Delsarte–Yudin bounds for 102 particles on the sphere S¹⁶ with the Yukawa repulsion exp(−2r)/r

N = 102 classical particles lie on the unit sphere in ℝ¹⁷, and r is the chord between two. The energy E sums exp(−2r)/r over all 5151 pairs, and E₀ is its minimum.

Bounds are rounded outwards (lower ones down, upper ones up). Gaps come from the printed bounds.

Write exp(−2r)/r as f(t), with t = x·y = 1 − r²/2. The zonal polynomials of S¹⁶ are P₁ = t, P₂ = (17t² − 1)/16, P₃ = (19t³ − 3t)/16, P₄ = (133t⁴ − 38t² + 1)/96, … By the addition theorem, each structure factor S_k = 1 + (1/51) Σ_pairs P_k(t) is a sum of squares. For h = Σ c_k P_k,
E = 5202 c₀ − 51 h(1) + Σ_pairs (f − h) + 51 Σ_(k≥1) c_k S_k,
so E₀ ≥ 5202 c₀ − 51 h(1) if h ≤ f and c₁, c₂, … ≥ 0.

Where should h touch f? The uniform moments are ⟨t^j⟩ = 0, 1/17, 0, 3/323, … If S₁ to S_m vanished, a particle's 101 partners would have Σ t^j = 102⟨t^j⟩ − 1 = −1, 5, −1, −1/19, … up to j = m. Rule m, the Gauss or Radau quadrature for these sums, puts w partners at each root t of a polynomial. As f's derivatives are nonnegative, its Hermite interpolant there is an h ≤ f. Each has c_k ≥ 0, and proves E₀ ≥ 51 Σ w f. The last column is the rule's own 1 + Σ w P_(m+1)(t), which no real configuration can make negative. All entries are calculated from the unrounded t and w.
m | polynomial | t (w) | f(t) | lower bound | S_(m+1)
1 | 101t + 1 | −0.010 (101) | 0.04101 | 211.2 | −5.3
2 | (t + 1)(25t − 1) | −1 (4.85), 1/25 (96.15) | 0.009158, 0.04516 | 223.7 | −4.6
3 | 21t² + 4t − 1 | −1/3 (32.4), 1/7 (68.6) | 0.02337, 0.05568 | 233.418 | 0.67
At m = 4 the rule needs w = −1.0 at t = −1. Rule 3 has S₅ = 1.5, S₆ = 1.1, S₇ = 0.83, S₈ = 0.97, S₉ = 1.1, and nothing negative up to k = 16, so by duality those degrees add nothing.

For an explicit h of degree 3, round the nodes to −0.35, −0.35, 0.15, 0.15 (doubled where h is tangent). Calculated unrounded and shown to 7 decimals, f's divided differences are
order 0: 0.0227552, 0.0227552, 0.0565294, 0.0565294
order 1: 0.0361246, 0.0675483, 0.1199646
order 2: 0.0628474, 0.1048327
order 3: 0.0839706
h = 0.0227552 + 0.0361246(t + 0.35) + 0.0628474(t + 0.35)² + 0.0839706(t + 0.35)²(t − 0.15)
= 0.0415547 + 0.0815873t + 0.1090312t² + 0.0839706t³
= 0.0479683 + 0.0948458 P₁ + 0.1026176 P₂ + 0.0707121 P₃.
Here f − h = (t + 0.35)²(t − 0.15)² f⁽⁴⁾(ξ)/24 ≥ 0, h(1) = 0.316144 and E₀ ≥ 233.40.

The best of 323 numerical descents has, numerically, 102 inequivalent sites, with t from −0.539 to 0.288. Its verified energy gives 233.418 ≤ E₀ ≤ 233.980. Random positions average 253.47, so the correlation energy (the amount that the upper bound saves) is 19.49. Relative to the correlation energy, the gap is 117% at degree 1, 53% at 2 and 2.9% at 3.

Of the remaining gap of 0.562, Σ (f − h) supplies 90.3% (all shares are uncertified, and from unrounded values). Here the trial's pairs are assigned to the relaxed optimum's nearest shell in t:
r | partners, relaxed | partners, trial | share of gap
1.309 | 68.6 | 69.49 | 57.9%
1.633 | 32.4 | 31.51 | 32.4%
The S_k supply 9.7%. Forbidding P_k at degree 3 adds the last column to the relative gap. A 0 means zero within the solvers' tolerance.
k | c_k | relaxed S_k | trial S_k | share of gap | loss
1 | 0.0948 | 0 | 9.7×10⁻⁸ | under 0.1% | 660%
2 | 0.102 | 0 | 0.00074 | 0.7% | 114%
3 | 0.0713 | 0 | 0.014 | 9.0% | 50%

No slack term can exceed the gap, so a ground state has every r ≥ 0.47 (by interval bounds on the last f − h; the trial's least is 1.194) and S₁ ≤ 0.562/(51c₁) ≤ 0.12, or |Σx| ≤ 3.5.